The curvature of the energy in N for the spin-1/2 XXZ model on a graph of five sites and eight bonds

The bonds ⟨ij⟩ are 1–2, 1–3, 2–3, 2–4, 2–5, 3–4, 3–5, 4–5. H = Σ J [Δ SᵢᶻSⱼᶻ − SᵢˣSⱼˣ − SᵢʸSⱼʸ], in the sector whose total Sᶻ is N below its maximum. With E(N) the lowest eigenvalue, is G = E(N + 1) + E(N − 1) − 2E(N) positive?
  (a) N = 2; J = 4; Δ = −1/2
  (b) N = 2; J = 4; Δ = 1

Bounds are rounded outwards (lower ones down, upper ones up). Percentages come from the rounded numbers as printed.

(a) Take N = 1. No off-diagonal element is positive, so by Perron–Frobenius some ground state is nonnegative and has every symmetry. Up to the site permutations (2 3) and (4 5), the amplitudes (with their weights) are ψ₁ on ↓↑↑↑↑ (1), ψ₂ on ↑↓↑↑↑ (2), ψ₃ on ↑↑↑↓↑ (2). The weight w counts the configurations that share an amplitude. H is symmetric for the squared norm Σ wψ², and ⟨H⟩ = Σ wψ(Hψ)/Σ wψ². On the amplitudes, H acts as
  (Hψ)₁ = −2ψ₁ − 4ψ₂
  (Hψ)₂ = −2ψ₁ − 2ψ₂ − 4ψ₃
  (Hψ)₃ = −4ψ₂ − 3ψ₃
For any positive ψ, the lowest level is a weighted average of the entry-by-entry ratios Hψ/ψ, as the overlap of ψ with that nonnegative ground state shows. So the least ratio is a lower bound (Barta), while ⟨H⟩ is an upper bound. ψ = (25, 33, 31) gives Hψ = (−182, −240, −225), with ratios of about −7.28, −7.27, −7.26. The least gives E(1) ≥ −7.28, and ⟨H⟩ = (−4550 − 15840 − 13950)/(625 + 2178 + 1922) = −6868/945 ≤ −7.2677.

Take N = 2. The amplitudes (with their weights) are ψ₁ on ↓↓↑↑↑ (2), ψ₂ on ↓↑↑↓↑ (2), ψ₃ on ↑↓↓↑↑ (1), ψ₄ on ↑↓↑↓↑ (4), ψ₅ on ↑↑↑↓↓ (1). Now
  (Hψ)₁ = −2ψ₁ − 4ψ₂ − 2ψ₃
  (Hψ)₂ = −4ψ₁ − ψ₂ − 4ψ₄
  (Hψ)₃ = −4ψ₁ + 2ψ₃ − 8ψ₄
  (Hψ)₄ = −2ψ₂ − 2ψ₃ − 3ψ₄ − 2ψ₅
  (Hψ)₅ = −8ψ₄
ψ = (28, 31, 34, 32, 29) gives Hψ = (−248, −271, −300, −284, −256), with ratios of about −8.86, −8.74, −8.82, −8.875, −8.83. The least gives E(2) ≥ −71/8 = −8.875, and ⟨H⟩ = (−13888 − 16802 − 10200 − 36352 − 7424)/(1568 + 1922 + 1156 + 4096 + 841) ≤ −8.8350.

Take N = 3. The amplitudes (with their weights) are ψ₁ on ↓↓↓↑↑ (1), ψ₂ on ↓↓↑↓↑ (4), ψ₃ on ↓↑↑↓↓ (1), ψ₄ on ↑↓↓↓↑ (2), ψ₅ on ↑↓↑↓↓ (2). Now
  (Hψ)₁ = −8ψ₂
  (Hψ)₂ = −2ψ₁ − 3ψ₂ − 2ψ₃ − 2ψ₄
  (Hψ)₃ = −8ψ₂ + 2ψ₃ − 4ψ₅
  (Hψ)₄ = −4ψ₂ − ψ₄ − 4ψ₅
  (Hψ)₅ = −2ψ₃ − 4ψ₄ − 2ψ₅
ψ = (29, 32, 34, 31, 28) gives Hψ = (−256, −284, −300, −271, −248), with ratios of about −8.83, −8.875, −8.82, −8.74, −8.86. The least gives E(3) ≥ −71/8 = −8.875, and ⟨H⟩ = (−7424 − 36352 − 10200 − 16802 − 13888)/(841 + 4096 + 1156 + 1922 + 1568) ≤ −8.8350.

Hence G ≥ −8.875 − 7.28 − 2·(−8.835) = 1.515 and G ≤ −8.835 − 7.2677 − 2·(−8.875) = 1.6473, a range of 8.4% of the uncertified numerical value 1.568. So G > 0, and at any chemical potential μ strictly between −1.555 and −0.04, E − μN is lower at N = 2 than at 1 or 3.

(b) Take N = 1. Up to the site permutations (2 3) and (4 5), the amplitudes (with their weights) are ψ₁ on ↓↑↑↑↑ (1), ψ₂ on ↑↓↑↑↑ (2), ψ₃ on ↑↑↑↓↑ (2). Now
  (Hψ)₁ = 4ψ₁ − 4ψ₂
  (Hψ)₂ = −2ψ₁ − 2ψ₂ − 4ψ₃
  (Hψ)₃ = −4ψ₂
ψ = (10, 24, 17) gives Hψ = (−56, −136, −96), with ratios of about −5.6, −5.67, −5.65. The least gives E(1) ≥ −17/3 ≥ −5.6667, and ⟨H⟩ = (−560 − 6528 − 3264)/(100 + 1152 + 578) = −5176/915 ≤ −5.6568.

Take N = 2. The amplitudes (with their weights) are ψ₁ on ↓↓↑↑↑ (2), ψ₂ on ↓↑↑↓↑ (2), ψ₃ on ↑↓↓↑↑ (1), ψ₄ on ↑↓↑↓↑ (4), ψ₅ on ↑↑↑↓↓ (1). Now
  (Hψ)₁ = −2ψ₁ − 4ψ₂ − 2ψ₃
  (Hψ)₂ = −4ψ₁ − 4ψ₂ − 4ψ₄
  (Hψ)₃ = −4ψ₁ − 4ψ₃ − 8ψ₄
  (Hψ)₄ = −2ψ₂ − 2ψ₃ − 6ψ₄ − 2ψ₅
  (Hψ)₅ = −8ψ₄
ψ = (12, 16, 26, 19, 13) gives Hψ = (−140, −188, −304, −224, −152), with ratios of about −11.67, −11.75, −11.69, −11.79, −11.69. The least gives E(2) ≥ −224/19 ≥ −11.7895, and ⟨H⟩ = (−3360 − 6016 − 7904 − 17024 − 1976)/(288 + 512 + 676 + 1444 + 169) ≤ −11.7449.

Take N = 3. The amplitudes (with their weights) are ψ₁ on ↓↓↓↑↑ (1), ψ₂ on ↓↓↑↓↑ (4), ψ₃ on ↓↑↑↓↓ (1), ψ₄ on ↑↓↓↓↑ (2), ψ₅ on ↑↓↑↓↓ (2). Now
  (Hψ)₁ = −8ψ₂
  (Hψ)₂ = −2ψ₁ − 6ψ₂ − 2ψ₃ − 2ψ₄
  (Hψ)₃ = −8ψ₂ − 4ψ₃ − 4ψ₅
  (Hψ)₄ = −4ψ₂ − 4ψ₄ − 4ψ₅
  (Hψ)₅ = −2ψ₃ − 4ψ₄ − 2ψ₅
ψ = (13, 19, 26, 16, 12) gives Hψ = (−152, −224, −304, −188, −140), with ratios of about −11.69, −11.79, −11.69, −11.75, −11.67. The least gives E(3) ≥ −224/19 ≥ −11.7895, and ⟨H⟩ = (−1976 − 17024 − 7904 − 6016 − 3360)/(169 + 1444 + 676 + 512 + 288) ≤ −11.7449.

Hence G ≥ −11.7895 − 5.6667 − 2·(−11.7449) = 6.0336 and G ≤ −11.7449 − 5.6568 − 2·(−11.7895) = 6.1773, a range of 2.4% of the numerical value 6.088. So G > 0, and at any chemical potential μ strictly between −6.0782 and −0.0446, E − μN is lower at N = 2 than at 1 or 3.